Glauber dynamics of the Ising ferromagnet on the rectangular lattice

Every site of the rectangular lattice (each site has 2 horizontal bonds and 2 vertical bonds) has a spin + or −. A configuration's weight has a factor 5/3 per horizontal bond with equal spins and 4/3 per vertical bond with equal spins. At rate 1 each site is redrawn given the rest. Bound the generator's least nonzero decay rate Δ, for all large periodic systems whose sides are multiples of 6 cells.

All bounds and ranges are rounded outwards (lower limits down, upper ones up). The percentage width comes from the printed bounds.

Dobrushin's bound. A one-site difference between two coupled copies heals at rate 1. It spreads to a neighbour no faster than its influence, the total variation by which it changes that neighbour's law. So Δ ≥ 1 − Σ influence. Throughout, outside neighbours are treated as independent, even if shared or adjacent, which only adds cases. A site's law, as one neighbour (the partner) changes, with one row for each value of its odds:
other neighbours | odds +:− without the partner | P(+) if the partner is +, − | influence (decimals rounded up)
horizontal bond:
horizontal +, vertical ++ | 80:27 | 400/481, 16/25 | 0.1917
horizontal +, vertical +− | 5:3 | 25/34, 1/2 | 4/17
horizontal +, vertical −− | 15:16 | 25/41, 9/25 | 256/1025
horizontal −, vertical ++ | 16:15 | 16/25, 16/41 | 256/1025
horizontal −, vertical +− | 3:5 | 1/2, 9/34 | 4/17
horizontal −, vertical −− | 27:80 | 9/25, 81/481 | 0.1917
vertical bond:
horizontal ++, vertical + | 100:27 | 400/481, 25/34 | 0.0964
horizontal ++, vertical − | 25:12 | 25/34, 25/41 | 175/1394
horizontal +−, vertical + | 4:3 | 16/25, 1/2 | 7/50
horizontal +−, vertical − | 3:4 | 1/2, 9/25 | 7/50
horizontal −−, vertical + | 12:25 | 16/41, 9/34 | 175/1394
horizontal −−, vertical − | 27:100 | 9/34, 81/481 | 0.0964
With the largest influences rounded up, 1 − (2·0.2498 + 2·0.14) gives Δ ≥ 0.2204.

Pairs. Minus the generator is a sum H of projectors hₓ = 1 − (conditional average over site x), which commute unless adjacent, so H² ≥ H + Σ{h,h′} over bonds. Also {h,h′} ≥ −c(h + h′), with c the two sites' maximal correlation given the rest. The largest distinct values:
bond | their odds without each other | joint weights | c²
horizontal | 15:16, 15:16 | [[225,144], [144,256]] | 36864²/(369·400·369·400) = 0.0624
vertical | 4:3, 4:3 | [[16,9], [9,9]] | 63²/(25·18·25·18) = 49/2500
So the largest c on each bond equals the largest influence, and this gains nothing on Dobrushin.

The coefficient of h may depend on the other sites, which h leaves alone. An exact check shows {h,h′} + ah + a′h′ ≥ 0 with these a, listed by the site's odds without its partner, for partner +, −:
vertical bond: 100:27 → 0.11, 0.1; 25:12 → 0.13, 0.13; 27:100 → 0.1, 0.11; 4:3 → 0.15, 0.14; 12:25 → 0.13, 0.13; 3:4 → 0.14, 0.15
horizontal bond: 80:27 → 0.27, 0.18; 5:3 → 0.26, 0.23; 15:16 → 0.24, 0.27; 16:15 → 0.27, 0.24; 27:80 → 0.18, 0.27; 3:5 → 0.23, 0.26
Over its bonds, a site's a add up, for example, to 0.1 + 0.13 + 2·0.26 = 0.75 amid horizontal ++, vertical +−; 2·0.15 + 0.18 + 0.27 = 0.75 amid horizontal +−, vertical ++; 0.14 + 0.14 + 0.23 + 0.23 = 0.74 amid horizontal +−, vertical +−; 2·0.13 + 2·0.24 = 0.74 amid horizontal ++, vertical −−; 2·0.15 + 0.27 + 0.18 = 0.75 amid horizontal +−, vertical −−; 2·0.13 + 2·0.24 = 0.74 amid horizontal −−, vertical ++; 0.1 + 0.13 + 2·0.26 = 0.75 amid horizontal −−, vertical +−; 2·0.11 + 2·0.27 = 0.76 amid horizontal −−, vertical −−. The largest possible sum is 0.76, so Δ ≥ 0.24.

Clusters. A semidefinite program shares the products in H² among the bonds and the connected sets of k sites, so that each set's Σb{h,h′} + Σah is ≥ 0 for every boundary. Then Δ ≥ 1 − Σa, summed over the sets that contain a site.
k | shapes | boundary cases | Δ ≥ (each a constant) | Δ ≥ (each a depends on the neighbours) | unknowns in the latter | seconds
2 | 2 | 42 | 0.2204 | 0.273 | 24 | 0.03
3 | 3 | 312 | 0.241 | 0.283 | 113 | 0.4
4 | 9 | 2428 | 0.263 | 0.289 | 359 | 26
Without the positive products of non-neighbours, k = 4 gives 0.287.

Upper bound. Δ ≤ ⟨H²⟩/⟨H⟩ for any test function. Take Σεₓuₓ, with u = 1, −1 on +, − and ε of one sign. With dₓ = hₓuₓ, the ratio is 1 + 2Σ_bonds Re(ε*ε′)⟨dd′⟩/Σ_sites |ε|²⟨d²⟩. Each average lies between its extremes over all boundary conditions of a surrounding patch:
patch | ⟨d²⟩ | ⟨dd′⟩ horizontal | ⟨dd′⟩ vertical | Δ ≤
8 sites (0.01 s) | 0.791 to 0.866 | −0.202 to −0.173 | −0.111 to −0.092 | 0.388
10 sites (0.02 s) | 0.81 to 0.853 | −0.197 to −0.177 | −0.109 to −0.094 | 0.365
14 sites (0.04 s) | 0.824 to 0.848 | −0.193 to −0.183 | −0.107 to −0.099 | 0.335
20 sites (0.8 s) | 0.834 to 0.844 | −0.191 to −0.187 | −0.105 to −0.101 | 0.318
Per cell, the last is 1 + (−2·0.187 − 2·0.101)/(0.844). So 0.289 ≤ Δ ≤ 0.318, a width of 9.1% of the upper bound.